An electron and a repulsive charge in a hard sphere with a transverse electric field and a magnetic field

In atomic units and without spin, H = ½(p + A)² + 1/r + 6x, with A = 5(−y, x, 0), in the continuum ball r < 1, with ψ = 0 at its wall. Enclose E, the lowest level with even parity in z. Levels are counted within that sector.

Bounds are rounded outwards (lower ones and floors down, upper ones up). Gaps come from the printed numbers.

Split off U = 6x + 12.5(x² + y²), which is at least −6 in the ball. The rest, including 5L_z, separates, and local energies bound its first levels:
level | orbital (m) | at least | with U = −6
1 | 2p (−1) | 6.92 | 0.92
2 | 1s | 7.27 | 1.27
3 | 3d (−2) | 8.23 | 2.23
4 | 4f (−3) | 10.92 | 4.92
5 | 5g (−4) | 14.91 | 8.91
6 | 2p (1) | 16.92 | 10.92
7 | 3d (0) | 18.23 | 12.23
8 | 6h (−5) | 20.15 | 14.15

Try f = (1 − r)Y(0, 0), where Y(ℓ, m) are normalized spherical harmonics with Condon–Shortley signs.
  xY(0, 0) = r[−(√6/6)Y(1, 1) + (√6/6)Y(1, −1)], and ⟨r⟩ = 1/2.
  (x² + y²)Y(0, 0) = r²[(2/3)Y(0, 0) − (2√5/15)Y(2, 0)], and ⟨r²⟩ = 2/7.
With ⟨½p²⟩ = 5 and ⟨1/r⟩ = 5/2, E ≤ 5 + 2.5 + 50/21 ≤ 9.89, and the variance is 19.05. Temple's bound E ≥ ⟨H⟩ − variance/(ρ − ⟨H⟩) needs a floor ρ under level 2 but above ⟨H⟩, and 1.27 is too low.

To raise it, replace U by sU − 6(1 − s), so that every level rises with s. A floor ρ for one level then stays valid at larger s. There, each negative root of (H − ρ)v = μ(H − ρ)²v in a basis gives a floor ρ + 1/μ for one of the levels below (Lehmann). With 455 polynomials, and each s chosen beforehand from their Ritz values:
s | floor used | new floors, from level 1 | seconds, given the matrices
0.15 | 14.15 for level 8 | 2.23, 2.66, 3.85, 6.64, 10.71, 12.38, 13.52 | 0.08
0.2 | 13.52 for level 7 | 2.62, 3.15, 4.40, 7.22, 11.31, 12.86 | 0.07
0.3 | 12.86 for level 6 | 3.37, 4.12, 5.48, 8.36, 12.51 | 0.07
0.6 | 12.51 for level 5 | 5.56, 6.92, 8.71, 11.79 | 0.07
0.85 | 11.79 for level 4 | 7.35, 9.15, 11.33 | 0.07
1 | 11.33 for level 3 | 8.41, 10.45 | 0.07
With ρ = 10.45 as the floor for level 2, the single function f gives E ≥ 9.881 − 19.05/0.569 ≥ −24. Three orthogonal functions, each normalized, do better:
function | row of H | row of H² | coefficient
(1 − r)Y(0, 0) | 9.881, 1.309, 0 | 116.68, 29.57, 8.87 | −5
r(1 − r)Y(1, −1) | 1.309, 11.417, 4.067 | 29.57, 180.56, 297.05 | 5
r(1 − r)(r − 5/8)Y(1, −1) | 0, 4.067, 33.905 | 8.87, 297.05, 1740.87 | −1
That mixture has ⟨H⟩ ≈ 460.235/51 ≈ 9.024, ⟨H²⟩ ≈ 4811.57/51 ≈ 94.34 and variance 12.9, so −0.1 ≤ E ≤ 9.1.

Lehmann's lower bound is Temple's for the best mixture. Here it and Ritz's upper bound use polynomials in r, x, y and z that vanish at the wall, and Δ ≈ 2.05 is the distance to level 2.
degree | functions | Lehmann from 10.45 | Ritz | gap/Δ | seconds, given the matrices
1 | 1 | −24 | 10 | 17 | 0.003
2 | 4 | −5 | 10 | 7.3 | 0.004
3 | 10 | 7.3 | 8.6 | 0.63 | 0.004
4 | 20 | 8.11 | 8.44 | 0.16 | 0.004
5 | 35 | 8.392 | 8.415 | 0.011 | 0.006
7 | 84 | 8.41055 | 8.41144 | 4.3e-4 | 0.01
9 | 165 | 8.4114108 | 8.4114179 | 3.5e-6 | 0.02
11 | 286 | 8.411417783 | 8.411417801 | 8.8e-9 | 0.06
The first floor, 1.27, is below E itself.

The best function has ⟨x⟩ ≈ −0.308 (f has 0) and ⟨x² + y²⟩ ≈ 0.231 (f has 0.190), and its largest weights are 0.5419 on Y(0, 0), 0.3843 on Y(1, −1), 0.0607 on Y(2, −2), 0.0060 on Y(1, 1) and 0.0034 on Y(3, −3) (uncertified).

Scaling the applied fields:
factor | steps in s | level 2's floor before | after | lower | upper
0.1 | 1 | 10.82 | 11.46 | 7.2920 | 7.2921
0.3 | 1 | 8.62 | 10.76 | 7.4281 | 7.4282
0.7 | 2 | 4.22 | 10.22 | 7.9714 | 7.9715
1 | 6 | 1.27 | 10.45 | 8.4114 | 8.4115
1.3 | 6 | −2.38 | 9.73 | 8.7898 | 8.7899